Casimir bounds for Mn₈ as an 8-site fragment of the honeycomb lattice

Sites 1, 2, 5, 6, 7 are Mn³⁺ (s = 2); sites 3, 4, 8 are Mn⁴⁺ (s = 3/2). H = Σ J Sᵢ·Sⱼ over 7 bonds (model values, cm⁻¹):
J = 60 on 1–3, 2–3, 3–6, 4–7, 7–8
J = 6 on 2–5, 6–7
Bound E₀, the lowest of its 200,000 energies, by splitting H into solvable pieces.

Bounds are rounded outwards (lower ones down, upper ones up). Gaps, the slack and its shares come from the printed numbers.

If H is a sum of pieces, E₀ is at least the sum of their lowest eigenvalues. S(A) sums the spins on the sites A, so S(A)² = Σ s(s+1) + 2Σ Sᵢ·Sⱼ. Two such spins of sizes a and b, coupled to c (written a ⊗ b → c), have S(A)·S(B) = [c(c+1) − a(a+1) − b(b+1)]/2. Images are under (4 8).

Minimizing each bond, E₀ ≥ −5×60×(3/2)×(2 + 1) − 2×6×2×(2 + 1) = −1422. That would need S₃·S(1,2,6) = −3×4.5 = −13.5, below its minimum −10.5.

A star is a site with some of its neighbours. A linear program shares the couplings among stars:
  60 S₃·S(1,2,6) ≥ −60×(3/2)×(6 + 1) = −630
  6 S₇·S(4,6,8) ≥ −6×2×(5 + 1) = −72
  54 S₇·S(4,8) ≥ −54×2×(3 + 1) = −432
  6 S₂·S₅ ≥ −6×2×(2 + 1) = −36
Pairs in several pieces get their full J: 54 + 6 = 60 on 4–7. So E₀ ≥ −630 − 72 − 432 − 36 = −1170.

Any state's mean energy bounds E₀ from above. A collinear state with 3, 5, 7 down satisfies every bond and gives −5×180 − 2×24 = −948. In a coupled state Sᵢ acts as gᵢS(A) (projection theorem), with g = 1 at first. Joining A to B adds the energy K times the product S(A)·S(B), where K = Σ J gᵢgⱼ over the bonds between them:
  Align S(1,2,6) to 6: g = 1/3.
  Align S(4,8) to 3: g = 1/2.
  S(1,2,6) with S₃, 6 ⊗ 3/2 → 9/2: product (24.75 − 42 − 3.75)/2 = −10.5, K = 3×60×(1/3) = 60, energy −630; g scales by (42 − 10.5)/24.75 = 14/11 and −3/11.
  S(4,8) with S₇, 3 ⊗ 2 → 1: product (2 − 12 − 6)/2 = −8, K = 2×60×(1/2) = 60, energy −480; g scales by (12 − 8)/2 = 2 and −1.
  S(1,2,3,6) with S(4,7,8), 9/2 ⊗ 1 → 11/2: product (35.75 − 24.75 − 2)/2 = 4.5, K = 6×(−1)×(14/33) = −28/11, energy −126/11; g scales by (24.75 + 4.5)/35.75 = 9/11 and 2/11.
  S(1,2,3,4,6,7,8) with S₅, 11/2 ⊗ 2 → 7/2: product (15.75 − 35.75 − 6)/2 = −13, K = 6×(42/121) = 252/121, energy −3276/121.
So E₀ ≤ −630 − 480 − 126/11 − 3276/121 < −1148.5, with S = 7/2.

method | certified E₀ | relative gap to −1151.86
7 bonds | ≥ −1422.0 | 23%
+ 10 stars | ≥ −1170.0 | 1.6%
+ mixtures of S(A)², S(B)², S(A)·S(B) (0.3 s) | ≥ −1170.0 | 1.6%
SDP, ⟨O†O⟩ ≥ 0 for O linear in the spins (22 moments, <0.1 s) | ≥ −1495.1 | 30%
SDP, O quadratic (296 moments, 0.2 s) | ≥ −1152.22 | 0.031%
collinear | ≤ −948.0 | 18%
coupled | ≤ −1148.5 | 0.29%
matrix-product state (40 multiplets kept, S = 7/2, 1 s) | ≤ −1151.86 | 0

Uncertified ⟨Sᵢ·Sⱼ⟩, averaged over images, in the matrix-product state (coupled state in brackets): −3.52 (−3.50) on 1–3, −3.47 (−3.50) on 2–3, −4.83 (−4.51) on 2–5, −3.50 (−3.50) on 3–6, −3.99 (−4.00) on 4–7, −2.59 (−1.91) on 6–7. The last split's slack, −1151.86 + 1170 = 18.14, divides among its pieces by how far their means in that state (from unrounded correlations) exceed their minima:
piece | mean | minimum | share with images
6 S₇·S(4,6,8) | −63.4 | −72 | 47%
6 S₂·S₅ | −29.0 | −36 | 39%
54 S₇·S(4,8) | −430.4 | −432 | 9%
60 S₃·S(1,2,6) | −629.14 | −630 | 5%